NO¹⁴⁺ at a bond length of 0.15: bounding the mean inverse distance from the nucleus of charge 7 from both sides by a moment bootstrap

An electron moves around two fixed nuclei on the z axis: A, of charge 8, at z = −0.075, and B, of charge 7, at z = 0.075. Its distances are a from A and b from B. E is the ground-state energy. In atomic units, without the constant Coulomb energy between A and B,
  H = −∇²/2 + V, with V = −8/a − 7/b.
Take it as known from a trial state that E ≤ −78.603. The trial state's other means are not bounds, however. The task is to bound the mean inverse distance from the nucleus of charge 7 in the exact state, without a basis set.

The configurations are |a − b| ≤ 0.15 ≤ a + b. Let c = (a² + b² − 0.0225)/(2ab), the cosine of the angle between the directions to A and B. The lowest state is unique and has no nodes, so it is a function of a and b. With Δ = ∇²,
  |∇a|² = 1, |∇b|² = 1, ∇a·∇b = c, Δa = 2/a, Δb = 2/b.
The quantity to bound is the mean of O = 1/b. In the trial state, which comes from a large variational calculation, this mean is about 8.28 (computed).

Let ψ be the lowest state, ⟨X⟩ the mean of X with weight |ψ|², and g = ∇ ln ψ. For any function f, ⟨f(H − E)⟩ = 0, which after integrating by parts reads
  ⟨f|g|²/2 + f(V − E) − Δf/4⟩ = 0.
For any vector field Y, integrating by parts gives
  ⟨Y·g + div Y/2⟩ = 0,
where div(h∇v) = ∇h·∇v + hΔv. Here Y and ∇f must stay bounded near the charges, have no jumps, and grow at most like a power, so that no boundary term is left. The bootstrap keeps a few of these identities, forgets that they come from a wave function, and allows any probability distribution of the configuration and of g that satisfies them. The bound is the most extreme mean of any allowed distribution. An identity that this distribution already satisfies can't improve it alone. One that it violates may not either, if other distributions tie with it. To prove a bound, add the identities with multipliers, so that f and Y become sums. Completing the square in g gives
  ⟨f(V − E) − Δf/4 + div Y/2 − |Y|²/(2f)⟩ ≤ 0, provided that f ≥ 0.
As f ≥ 0, this stays true with E raised to −78.603. Call the function in these brackets U. Then if O + U ≥ C everywhere, ⟨O⟩ ≥ C, and if O − U ≤ C everywhere, ⟨O⟩ ≤ C. “Proved” means that this was verified rigorously for all configurations by Bernstein subdivision. Proved bounds are rounded outwards. Limits are for ε → 0⁺, and a vanishing probability can still add to a mean that is large there. The distributions are rounded, so they meet even the kept identities only to within about 3% of their terms.

Each round scans a list of 28 simple identities (26 for the upper bound) for single additions, taking each f with its matching Y. It also looks for groups, by adding all the identities up to some degree and, if they gain, dropping the least useful in turn. It sets aside additions that gain too little, are numerically doubtful, or would bring more than 6 new identities or 14 in all. Of the rest it keeps the one with the largest estimate of ln(old gap/new gap)/(n + 1), even if another has a better bound. Here n is the number of identities added, and the gap is to the trial state's mean of O. Any other additions shown are picked afterwards, and only if their bounds are worse and don't nearly tie. The tests on the distributions also come afterwards, and play no part in the choice.

First the lower bound. Start with (1), (2) and (3):
  (1) f = 1: ⟨|g|²⟩/2 − 8⟨1/a⟩ − 7⟨1/b⟩ − E = 0.
  (2) Y = ∇a: ⟨∇a·g⟩ + ⟨1/a⟩ = 0.
  (3) Y = ∇b: ⟨∇b·g⟩ + ⟨1/b⟩ = 0.
With f = 0.142 and Y = 1.14∇a, ⟨O⟩ ≥ 6.58 is proved.
The allowed distribution with the smallest ⟨O⟩ is about this one (computed), which no wave function has:
  probability 0.916 at a = 0.2, b = 0.35 (on the axis, on the side of A), with g = −8.03∇a
  probability 0.084 at a = 0.05, b = 0.1 (between A and B, on the side of A), with g = −8.03∇a
  probability 3.2ε at a = 0.15 + ε, b = ε (at B), with g = −8.03∇a
  probability 1.7ε at a = ε, b = 0.15 + ε (at A), with g = −8.03∇a

Round 1. Some of the candidate identities, tested on this distribution with E = −78.603:
  (4) f = b: ⟨b|g|²⟩/2 − ⟨1/b⟩/2 − 7 − 8⟨b/a⟩ − E⟨b⟩ = 0.
    Here the left side is 10.6 − 3.3 − 7.0 − 16.2 + 25.9 ≈ 10.0.
  (5) Y = b∇a: ⟨b∇a·g⟩ + ⟨b/a⟩ + ⟨c⟩/2 = 0.
    Here the left side is −2.64 + 2.03 + 0.42 ≈ −0.19.
  (6) Y = b∇b: ⟨b∇b·g⟩ + 3/2 = 0.
    Here the left side is −2.51 + 1.50 ≈ −1.01.
  (7) f = ab: ⟨ab|g|²⟩/2 − ⟨a/b⟩/2 − ⟨b/a⟩/2 − 7⟨a⟩ − 8⟨b⟩ − ⟨c⟩/2 − E⟨ab⟩ = 0.
    Here the left side is 2.08 − 0.52 − 1.01 − 1.31 − 2.63 − 0.42 + 5.07 ≈ 1.26.
  (8) Y = ab∇a: ⟨ab∇a·g⟩ + 3⟨b⟩/2 + ⟨ac⟩/2 = 0.
    Here the left side is −0.518 + 0.494 + 0.090 ≈ 0.066.
  (9) Y = ab∇b: ⟨ab∇b·g⟩ + 3⟨a⟩/2 + ⟨bc⟩/2 = 0.
    Here the left side is −0.512 + 0.281 + 0.156 ≈ −0.075.
  (10) f = a: ⟨a|g|²⟩/2 − ⟨1/a⟩/2 − 8 − 7⟨a/b⟩ − E⟨a⟩ = 0.
    Here the left side is 6.0 − 4.0 − 8.0 − 7.3 + 14.7 ≈ 1.4.
  (11) Y = a∇a: ⟨a∇a·g⟩ + 3/2 = 0.
    Here the left side is −1.50 + 1.50 ≈ 0.00.
  (12) Y = a∇b: ⟨a∇b·g⟩ + ⟨a/b⟩ + ⟨c⟩/2 = 0.
    Here the left side is −1.44 + 1.05 + 0.42 ≈ 0.03.
  (13) f = a²: ⟨a²|g|²⟩/2 − 3/2 − 7⟨a²/b⟩ − 8⟨a⟩ − E⟨a²⟩ = 0.
    Here the left side is 1.19 − 1.50 − 1.25 − 1.50 + 2.90 ≈ −0.16.
  (14) Y = a²∇a: ⟨a²∇a·g⟩ + 2⟨a⟩ = 0.
    Here the left side is −0.296 + 0.375 ≈ 0.079.
  (15) Y = a²∇b: ⟨a²∇b·g⟩ + ⟨a²/b⟩ + ⟨ac⟩ = 0.
    Here the left side is −0.293 + 0.179 + 0.179 ≈ 0.065.
Adding identities to those kept so far would give (computed):
  (4), (5) and (6): ⟨O⟩ ≥ 7.10
  (7), (8) and (9): no gain (meaning under about 1% of what is left to gain)
  (10), (11) and (12): ⟨O⟩ ≥ 6.71
  (13), (14) and (15): no gain
  (4), (5) and (11): ⟨O⟩ ≥ 7.63
Keep (4), (5) and (11). Leaving one of them out would give, for example (computed):
  (4) and (5) alone: ⟨O⟩ ≥ 6.85
  (4) and (11) alone: no gain
With f = 0.217 + 0.71b and Y = (1.09 − 1.3a + 10b)∇a + 1.14∇b, ⟨O⟩ ≥ 7.61 is proved.
The allowed distribution with the smallest ⟨O⟩ is about this one (computed), which no wave function has:
  probability 0.79 at a = 0.151, b = 0.112 (on the side of B), with g = −6.79∇a − 3.84∇b
  probability 0.21 at a = 0.21, b = 0.36 (on the axis, on the side of A), with g = −9.35∇a − 2.4∇b
  probability 2.8ε at a = ε, b = 0.15 + ε (at A), with g = −8.01∇a − 3.52∇b

Round 2. Some of the candidate identities, tested on this distribution with E = −78.603:
  (6) as above.
    Here the left side is −1.46 + 1.50 ≈ 0.04.
  (16) f = b²: ⟨b²|g|²⟩/2 − 3/2 − 8⟨b²/a⟩ − 7⟨b⟩ − E⟨b²⟩ = 0.
    Here the left side is 2.28 − 1.50 − 2.07 − 1.15 + 2.92 ≈ 0.48.
  (17) f = b³: ⟨b³|g|²⟩/2 − 3⟨b⟩ − 8⟨b³/a⟩ − 7⟨b²⟩ − E⟨b³⟩ = 0.
    Here the left side is 0.721 − 0.492 − 0.508 − 0.260 + 0.857 ≈ 0.318.
  (18) Y = b³∇b: ⟨b³∇b·g⟩ + 5⟨b²⟩/2 = 0.
    Here the left side is −0.122 + 0.093 ≈ −0.029.
  (19) Y = b²∇b: ⟨b²∇b·g⟩ + 2⟨b⟩ = 0.
    Here the left side is −0.383 + 0.328 ≈ −0.055.
  (7) as above.
    Here the left side is 1.63 − 0.59 − 0.68 − 1.14 − 1.31 − 0.26 + 2.30 ≈ −0.05.
  (8) as above.
    Here the left side is −0.297 + 0.246 + 0.045 ≈ −0.006.
  (9) as above.
    Here the left side is −0.272 + 0.245 + 0.055 ≈ 0.028.
  (10) as above.
    Here the left side is 7.9 − 4.5 − 8.0 − 8.3 + 12.8 ≈ −0.1.
  (12) as above.
    Here the left side is −1.28 + 1.19 + 0.26 ≈ 0.17.
Adding identities to those kept so far would give (computed):
  (6): ⟨O⟩ ≥ 7.64
  (6), (16), (17), (18) and (19): ⟨O⟩ ≥ 7.98
  (7), (8) and (9): ⟨O⟩ ≥ 7.68
  (10) and (12): ⟨O⟩ ≥ 7.75
Keep (6), (16), (17), (18) and (19). Leaving one of them out would give, for example (computed):
  (6), (16), (17) and (18) alone: ⟨O⟩ ≥ 7.71
  (6), (16), (17) and (19) alone: ⟨O⟩ ≥ 7.85
With f = 0.0135 + 2.387b − 5.86b² + 7.4b³ and Y = (0.424 − 0.8a + 11.3b)∇a + (0.37 + 10b − 47b² + 70b³)∇b, ⟨O⟩ ≥ 7.97 is proved.
The allowed distribution with the smallest ⟨O⟩ is about this one (computed), which no wave function has:
  probability 0.455 at a = 0.15, b = 0.176 (on the side of A), with g = −7.84∇a − 3.61∇b
  probability 0.25 at a = 0.151, b = 0.091 (on the side of B), with g = −7.09∇a − 5.03∇b
  probability 0.11 at a = 0.222, b = 0.252 (on the side of A), with g = −8.56∇a − 2.84∇b
  probability 0.082 at a = 0.21, b = 0.36 (on the axis, on the side of A), with g = −9.43∇a − 2.5∇b
  probability 0.072 at a = 0.112, b = 0.041 (on the side of B), with g = −7.82∇a − 6.92∇b
  probability 0.031 at a = 0.01, b = 0.16 (on the axis, on the side of A), with g = −8.07∇a − 3.82∇b

Round 3. Some of the candidate identities, tested on this distribution with E = −78.603:
  (7) as above.
    Here the left side is 1.63 − 0.57 − 0.74 − 1.09 − 1.34 − 0.24 + 2.22 ≈ −0.13.
  (9) as above.
    Here the left side is −0.258 + 0.234 + 0.054 ≈ 0.030.
  (8) as above.
    Here the left side is −0.291 + 0.252 + 0.041 ≈ 0.002.
  (12) as above.
    Here the left side is −1.28 + 1.15 + 0.24 ≈ 0.11.
  (15) as above.
    Here the left side is −0.221 + 0.174 + 0.082 ≈ 0.035.
  (20) Y = b²∇a: ⟨b²∇a·g⟩ + ⟨b²/a⟩ + ⟨bc⟩ = 0.
    Here the left side is −0.370 + 0.270 + 0.108 ≈ 0.008.
Adding identities to those kept so far would give (computed):
  (7), (8) and (9): ⟨O⟩ ≥ 8.12
  (12): ⟨O⟩ ≥ 8.04
  (9): ⟨O⟩ ≥ 8.02
  (15): ⟨O⟩ ≥ 8.00
  (20): ⟨O⟩ ≥ 8.01
Keep (7), (8) and (9). Leaving one of them out would give, for example (computed):
  (7) and (9) alone: ⟨O⟩ ≥ 8.04
  (7) and (8) alone: ⟨O⟩ ≥ 8.10
With f = 0.337 + 2.347b − 2.36ab − 3.16b² + 4.9b³ and Y = (1.685 − 1.75a + 21.5b − 30ab)∇a + (2.42 + 5.6b + 3ab − 36b² + 60b³)∇b, ⟨O⟩ ≥ 8.109 is proved.

Now the upper bound. Start with (1), (2) and (3).
With f = 0.142 and Y = 1.14∇a + 2∇b, ⟨O⟩ ≤ 23.6 is proved.

Round 1. Adding identities to those kept so far would give (computed):
  (6), (10), (11) and (12): ⟨O⟩ ≤ 10.3
  (4), (5) and (6): ⟨O⟩ ≤ 13.4
Keep (6), (10), (11) and (12). Leaving one of them out would give, for example (computed):
  (10), (11) and (12) alone: ⟨O⟩ ≤ 13.9
  (6), (10) and (12) alone: ⟨O⟩ ≤ 11.3
  (6), (10) and (11) alone: no gain
With f = 0.302 + 0.45a and Y = (3 − 7a)∇a + (1.2 + 16a − 3.4b)∇b, ⟨O⟩ ≤ 10.32 is proved.
The allowed distribution with the largest ⟨O⟩ is about this one (computed), which no wave function has:
  probability 0.516 at a = 0.179, b = 0.094 (on the side of B), with g = −4.57∇a − 9.79∇b
  probability 0.47 at a = 0.071, b = 0.164 (on the side of A), with g = −7.5∇a − 5.33∇b
  probability 0.014 at a = 0.1425, b = 0.0075 (between A and B, on the side of B), with g = −5.47∇a − 9.44∇b
  probability 0.022ε at a = 1/ε + 0.15, b = 1/ε (far away, on the axis, on the side of B), with g = 15.6∇a − 28∇b

Round 2. Some of the candidate identities, tested on this distribution with E = −78.603:
  (5) as above.
    Here the left side is −1.50 + 1.36 + 0.23 ≈ 0.09.
  (4) as above.
    Here the left side is 10.2 − 5.1 − 7.0 − 10.9 + 11.6 ≈ −1.2.
  (16) as above.
    Here the left side tends to +∞.
  (19) as above.
    Here the left side tends to −∞.
  (13) as above.
    Here the left side tends to +∞.
  (14) as above.
    Here the left side tends to −∞.
  (15) as above.
    Here the left side tends to −∞.
Adding identities to those kept so far would give (computed):
  (5): ⟨O⟩ ≤ 10.16
  (4), (16) and (19): ⟨O⟩ ≤ 8.88
  (13), (14) and (15): ⟨O⟩ ≤ 10.09
Keep (4), (16) and (19). Leaving one of them out would give, for example (computed):
  (4) and (16) alone: ⟨O⟩ ≤ 9.43
  (16) and (19) alone: ⟨O⟩ ≤ 10.25
With f = 0.5382 − 0.183a − 2.1b + 3.5b² and Y = (2.38 − 6a)∇a + (2.98 + 4a − 17b + 30b²)∇b, ⟨O⟩ ≤ 8.91 is proved.
The allowed distribution with the largest ⟨O⟩ is about this one (computed), which no wave function has:
  probability 0.415 at a = 0.069, b = 0.143 (on the side of A), with g = −6.62∇a − 4.85∇b
  probability 0.29 at a = 0.262, b = 0.236 (on the side of B), with g = −4.26∇a − 8.9∇b
  probability 0.25 at a = 0.174, b = 0.054 (on the side of B), with g = −3.31∇a − 7.06∇b
  probability 0.045 at a = 0.14, b = 0.29 (on the axis, on the side of A), with g = −7.78∇a − 5.72∇b

Round 3. Some of the candidate identities, tested on this distribution with E = −78.603:
  (5) as above.
    Here the left side is −1.50 + 1.29 + 0.24 ≈ 0.03.
  (8) as above.
    Here the left side is −0.280 + 0.232 + 0.049 ≈ 0.001.
  (7) as above.
    Here the left side is 1.86 − 0.67 − 0.65 − 1.08 − 1.23 − 0.24 + 2.06 ≈ 0.05.
  (9) as above.
    Here the left side is −0.292 + 0.232 + 0.043 ≈ −0.017.
Adding identities to those kept so far would give (computed):
  (5): ⟨O⟩ ≤ 8.87
  (8): no gain
  (7), (8) and (9): ⟨O⟩ ≤ 8.67
Keep (7), (8) and (9). Leaving one of them out would give, for example (computed):
  (7) and (8) alone: ⟨O⟩ ≤ 8.87
  (7) and (9) alone: ⟨O⟩ ≤ 8.70
With f = 0.5846 + 0.393a − 1.87b − 1.4ab + 2.8b² and Y = (3.077 − 5.6a + 9ab)∇a + (3.02 + 10a − 14.5b − 30ab + 24b²)∇b, ⟨O⟩ ≤ 8.68 is proved.
One more round was tried, but did not end in a better proved bound.

Together, 8.109 ≤ ⟨O⟩ ≤ 8.68.